Ground-state phase diagram of the Ising model on the three-layer bcc(100) film

The infinite three-layer bcc(100) film consists of the integer points (x, y, z) with x ≡ y ≡ z mod 2 and z = 0, 2 (type A) or 1 (type B), with metric R² = x² + y² + z². Each site has a spin σ = ±1, and H = Σ J σᵢσⱼ, counting each pair once, with couplings labelled by symmetry class.

class | R² | example | pairs per site
1 | 3 | (0,0,0) to (1,1,1), A–B | 8/3
2 | 4 | (0,0,0) to (2,0,0), A–A, Δz = 0 | 4/3
2′ | 4 | (−1,1,1) to (1,1,1), B–B | 2/3
2″ | 4 | (0,0,0) to (0,0,2), A–A, Δz = ±2 | 1/3

Bound the ground-state energy per site, E₀, for all real J₁, J₂, J₂′ and J₂″.

With spatial averages C = ⟨σᵢσⱼ⟩, the energy per site is E = (8/3)J₁C₁ + (4/3)J₂C₂ + (2/3)J₂′C₂′ + (1/3)J₂″C₂″. An inequality that holds in every state of a small cluster can be averaged over all the cluster's symmetry images. That makes it a linear constraint on these moments in any configuration, periodic or not. Below, a, b, c, … are the values on a cluster's sites, in order, and brackets give the classes of their pairs.

On the triangle a (0,0,0), b (1,1,1), c (0,0,2) [ab, bc in class 1; ac in 2″], ⟨(a−b+c)²⟩ = 3 − 4C₁ + 2C₂″ ≥ 1, as the sum is odd, so L₁ = 1 − 2C₁ + C₂″ ≥ 0.
On the triangle a (0,0,0), b (−1,1,1), c (1,1,1) [ab, ac in 1; bc in 2′], (b+c−a)² ≥ 1 gives L₂ = 1 − 2C₁ + C₂′ ≥ 0.
On (0,0,0), (2,0,0), (1,1,1) [ac, bc in 1; ab in 2], (a+b−c)² ≥ 1 gives L₃ = 1 − 2C₁ + C₂ ≥ 0.
On the sites of L₁, (a+b+c)² ≥ 1 gives L₄ = 1 + 2C₁ + C₂″ ≥ 0.
On the sites of L₂, (a+b+c)² ≥ 1 gives L₅ = 1 + 2C₁ + C₂′ ≥ 0.
On the sites of L₃, (a+b+c)² ≥ 1 gives L₆ = 1 + 2C₁ + C₂ ≥ 0.

These, with the obvious 1 − C₂ ≥ 0, 1 − C₂′ ≥ 0 and 1 − C₂″ ≥ 0, enclose a polytope with 9 vertices. As E is linear, its least value at a vertex bounds E₀ from below.

vertex | k with Lₖ = 0 | C₁ | C₂ | C₂′ | C₂″ | E
I | 1, 2, 3 | 1 | 1 | 1 | 1 | (8J₁ + 4J₂ + 2J₂′ + J₂″)/3
II | 1, 4 | 0 | 1 | 1 | −1 | (4J₂ + 2J₂′ − J₂″)/3
III | 4, 5, 6 | −1 | 1 | 1 | 1 | (4J₂ + 2J₂′ + J₂″ − 8J₁)/3
IV | 2, 5 | 0 | 1 | −1 | 1 | (4J₂ − 2J₂′ + J₂″)/3
V | 1, 2, 4, 5 | 0 | 1 | −1 | −1 | (4J₂ − 2J₂′ − J₂″)/3
VI | 3, 6 | 0 | −1 | 1 | 1 | (2J₂′ + J₂″ − 4J₂)/3
VII | 1, 3, 4, 6 | 0 | −1 | 1 | −1 | (2J₂′ − 4J₂ − J₂″)/3
VIII | 2, 3, 5, 6 | 0 | −1 | −1 | 1 | (J₂″ − 4J₂ − 2J₂′)/3
IX | 1, 2, 3, 4, 5, 6 | 0 | −1 | −1 | −1 | (−4J₂ − 2J₂′ − J₂″)/3

Periodic structures realize these:
I: σ = +1 everywhere.
II: σ = +1 only where z ≡ 2 mod 4 (3-site cell).
III: σ = −1 on type A and σ = +1 on type B.
IV: σ = −1 only where x + y + z ≡ 1 mod 4 (6-site cell).
V: σ = −1 only where 2x + 2y + z ≡ 0, 1, 4 mod 8 (6-site cell).
VI: σ = +1 only where 2x + 2y + z ≡ 0, 2 mod 8 (6-site cell).
VII: σ = +1 only where x + y + z ≡ 0 mod 4 (6-site cell).
VIII: σ = −1 only where x + y ≡ 0 mod 4 (6-site cell).
IX: σ = −1 only where x + y + z ≡ 0, 3 mod 4 (6-site cell).

As all 9 are realized, the bound is always exact. A realized vertex is a ground state wherever no adjacent vertex (in brackets) is lower, for example:
VII: 4J₁ + 4J₂ + J₂″ ≥ 0 (I), J₂ ≥ 0 (II), 4J₂ + J₂″ ≥ 4J₁ (III), J₂″ ≥ 0 (VI), J₂′ ≤ 0 (IX).
VIII: 2J₁ + 2J₂ + J₂′ ≥ 0 (I), 2J₂ + J₂′ ≥ 2J₁ (III), J₂ ≥ 0 (IV), J₂′ ≥ 0 (VI), J₂″ ≤ 0 (IX).
IX: 4J₁ + 4J₂ + 2J₂′ + J₂″ ≥ 0 (I), 4J₂ + 2J₂′ + J₂″ ≥ 4J₁ (III), J₂ ≥ 0 (V), J₂′ ≥ 0 (VII), J₂″ ≥ 0 (VIII).

The last table starts from the box in which each moment has its own range, and admits the Lₖ by cluster size. It counts the region's vertices and those that a structure realizes. The searches whose results were kept took 0.3 s.

inequalities | vertices | realized | relative volume
none | 16 | 2 | 4.00
up to 3 sites | 9 | 9 | 1.00